Boundary terms in a cluster bound for the Hubbard model on the two-leg ladder with flux π at n = 1

Spin-½ electrons move on an infinite one-dimensional lattice with sites A and B in each cell. Each cell's bonds, with the far end's cell offset in brackets, are of two types:
  α: A–A(1), with t = 1; B–B(1), with t = −1
  β (rungs): A–B, with t = 1
Each site has three bonds.

  H = −Σ_bonds t T_ij + Σ_sites (U/2) q_i²,

with T_ij = Σ_σ (c†_iσ c_jσ + h.c.) and q_i = n_i − 1. Here U = 3. There is n = 1 electron per site, and e is the ground-state energy per site.

Take the cluster A0 B0 A1 B1 A2, with sites numbered 1 to 5 in that order. Sites are named by position, so B1 is site B of cell 1. Which equalities between the means of equivalent operators raise its lower bound on e most, starting from equal weights?

Bounds are rounded outwards (lower ones down, upper ones up). Gaps and percentages come from the printed numbers.

Averaging a ground state over the lattice's symmetries keeps its energy and gives equivalent terms equal means. All sites are equivalent. Symmetries may change signs of c, so within a type a hopping on a bond of opposite t counts with a minus sign. So if a cluster operator h has the same total coefficient, for each type of term, as one cell of H, then 2e = ⟨h⟩, which is at least the lowest level λ of h over all sectors of particle number and Sᶻ. Particle–hole symmetry makes a chemical potential unnecessary. A cluster's means refer to the lowest state of h, or to a mixture if there are several. The cluster has the bonds α 13 24 35, β 12 34. Equal weights give
  h = −(2/3)(T_13 + T_35) + (2/3) T_24 − 0.5(T_12 + T_34) + 0.6(q_1² + q_2² + q_3² + q_4² + q_5²),
and e ≥ −1.3168. The largest sector has 100 states. Some of the means that should agree are (uncertified)
  q_1² 0.337, q_2² 0.358, q_3² 0.391, q_4² 0.349, q_5² 0.187;
  T_13 1.283, −T_24 1.539, T_35 1.064;
  T_12 1.095, T_34 0.936.

Upper bounds come from trial states. Uncorrelated sites, filled at random so as to minimize just the on-site terms, have energy 0. A Hartree–Fock state with no appreciable local spins and about equal densities on all sites gives e ≤ −0.9276. Matrix-product states of bond dimension 16, 40 and 100 give e ≤ −1.0205, −1.0399 and −1.0407. A gap is the distance from a lower bound to −1.0407, relative to the energy 1.0407 gained over the uncorrelated sites.

If operators F and G are equivalent in the lattice, a multiple of F − G may be added to h, and the best one forces ⟨F⟩ = ⟨G⟩. The sign changes can also make a mean vanish. Such operators are left out here, although forcing them to zero may gain more than any of these relations. We write S_i for the spin at i, Y_ij = Σ_σ (c†_iσ c_jσ + h.c.)(n_i,−σ − n_j,−σ)², S_ij = ½ c†_i σ c_j + h.c. (σ being the Pauli matrices) and R_kij = c†_k↑ c†_k↓ (c_i↓ c_j↑ + c_j↓ c_i↑) + h.c. For the five types of operator whose means disagree most, among simple ones on up to three orbitals, imposing just the most violated relation gives
  −Y_24 − Y_35, with mean 0.505: e ≥ −1.2956;
  −T_24 − T_35, with mean 0.475: e ≥ −1.2944;
  q_3² T_12 − q_5² T_34, with mean 0.334: e ≥ −1.2693;
  −q_4² T_35 − q_3² T_24, with mean 0.248: e ≥ −1.2912;
  q_3² − q_5², with mean 0.204: e ≥ −1.2718.
Each step below makes such trials and keeps the best, reoptimizing all coefficients. An arrow is a translation, and ~ another symmetry.
step | F | G | their sites | ⟨F⟩, ⟨G⟩ before | both after | lower bound | its rise as a share of the starting gap
1 | q_3² T_12 | q_5² T_34 | A1 A0 B0 → A2 A1 B1 | 0.440, 0.106 | 0.257 | −1.2693 | 17%
2 | −Y_24 | Y_13 | B0 B1 ~ A0 A1 | 1.462, 0.872 | 1.102 | −1.2209 | 18%
3 | S_3·S_5 | S_2·S_4 | A1 A2 ~ B0 B1 | −0.136, −0.374 | −0.226 | −1.1996 | 7.7%
4 | S_3·S_4 | S_1·S_2 | A1 B1 → A0 B0 | −0.153, −0.302 | −0.199 | −1.1683 | 11%
5 | −R_214 | R_345 | B0 A0 B1 ~ A1 B1 A2 | 0.354, 0.176 | 0.222 | −1.1549 | 4.9%
6 | q_3² | q_5² | A1 → A2 | 0.354, 0.277 | 0.347 | −1.1486 | 2.3%
7 | Y_12 | Y_34 | A0 B0 → A1 B1 | 0.830, 0.661 | 0.703 | −1.1405 | 2.9%
8 | S_3·S_45 | −S_2·S_14 | A1 B1 A2 ~ B0 A0 B1 | −0.263, −0.330 | −0.289 | −1.1383 | 0.8%
9 | q_4² T_25 | q_3² T_25 | B1 B0 A2 ~ A1 B0 A2 | 0.090, 0.006 | 0.032 | −1.1344 | 1.4%
10 | −T_24 | T_13 | B0 B1 ~ A0 A1 | 1.198, 1.089 | 1.122 | −1.1302 | 1.5%
11 | −q_4² T_35 | q_3² T_24 | B1 A1 A2 ~ A1 B0 B1 | −0.317, −0.405 | −0.380 | −1.1259 | 1.6%
12 | q_3² | q_2² | A1 ~ B0 | 0.343, 0.290 | 0.338 | −1.1236 | 0.8%
13 | q_3 T_45 | q_1 T_23 | A1 B1 A2 → A0 B0 A1 | −0.206, −0.262 | −0.235 | −1.1211 | 0.9%
14 | −R_523 | R_245 | A2 B0 A1 ~ B0 B1 A2 | 0.002, −0.062 | −0.010 | −1.1189 | 0.8%
15 | −S_4·S_23 | S_3·S_45 | B1 B0 A1 ~ A1 B1 A2 | −0.241, −0.279 | −0.264 | −1.1168 | 0.8%

Steps 1, 2, 3, 4, 5, 7, 8, 9, 11, 13, 14 and 15 bring in operators that h did not contain. Rounded to three decimals, the final certificate adds to h
  −0.029(q_3² T_12 − q_5² T_34) − 0.024(−Y_24 − Y_13) + 0.351(S_3·S_5 − S_2·S_4) + 0.253(S_3·S_4 − S_1·S_2) + 0.291(−R_214 − R_345) + 0.613(q_3² − q_5²) + 0.186(Y_12 − Y_34) + 0.18(S_3·S_45 + S_2·S_14) + 0.051(q_4² T_25 − q_3² T_25) + 0.412(−T_24 − T_13) + 0.256(−q_4² T_35 − q_3² T_24) + 0.294(q_3² − q_2²) + 0.173(q_3 T_45 − q_1 T_23) + 0.18(−R_523 − R_245) + 0.214(−S_4·S_23 − S_3·S_45).
With 0, 1, 2, … electrons the lowest levels are about 3.00, 0.42, −1.39, −2.15, −2.234, −2.234, −2.234, −2.15, −1.39, 0.42, 3.00. The proved minimum gives e ≥ −2.2339/2 ≥ −1.1170. A separate certificate, not shown, has less rounded coefficients, and its own minimum over all particle numbers gives −1.1168.

Optimizing the weights of H's terms imposes 7 relations and gives −1.1338. Whole families, with P_ij = c†_i↑ c†_i↓ c_j↓ c_j↑ + h.c. and X_ij = Σ_σ (c†_iσ c_jσ + h.c.)(n_i,−σ − ½), add to that:
family | more relations | lower bound | share of that gap closed
+ S_k·S_ij | 6 | −1.1146 | 21%
+ X_ij | 6 | −1.1170 | 18%
+ q_k² S_i·S_j | 17 | −1.1178 | 17%
+ R_kij | 6 | −1.1180 | 17%
+ q_k² T_ij | 11 | −1.1204 | 14%
+ q_k T_ij | 6 | −1.1223 | 12%
+ S_i·S_j | 5 | −1.1231 | 11%
+ P_ij | 5 | −1.1277 | 6.6%
+ q_i q_j | 5 | −1.1283 | 5.9%
+ Y_ij | 3 | −1.1292 | 4.9%
+ q_i² q_j² | 5 | −1.1308 | 3.2%
+ the families on up to two orbitals together | 29 | −1.1122 | 23%
+ the families on up to three orbitals together | 75 | −1.1015 | 35%
The first eight families' largest mismatches at the optimized weights are S_2·S_45 0.134 against −S_5·S_23 −0.001; X_54 0.108 against −X_45 −0.126; q_5² S_3·S_4 −0.014 against q_3² S_1·S_2 −0.079; −R_423 0.268 against R_345 0.207; −q_4² T_35 −0.279 against q_1² T_24 −0.369; q_3 T_45 −0.207 against −q_4 T_23 −0.268; S_3·S_5 −0.181 against S_2·S_4 −0.265; P_23 −0.002 against P_45 −0.069.
The last row took 5 s from a warm start, and the 15 chosen relations reach 93% of its gain over their starting point.

The gap 0.0608 of the best bound splits among the terms of H by the difference of their uncertified means (each T as on the first bond of its type):
term | coefficient per site | mean in the bound | in the best trial state | part of the gap
q_i² | 1.5 | 0.3389 | 0.3474 | 0.013
T_ij on α bonds | −1 | 1.0932 | 0.9518 | 0.141
T_ij on β bonds | −0.5 | 1.0332 | 1.2200 | −0.093

Result: −1.1015 ≤ e ≤ −1.0407, a gap of 5.8%. The lower bound comes from adding the families on up to three orbitals together, by a separate certificate that is not shown. The best mean-field energy found, −0.9276, is too high by 0.1131 to 0.1739.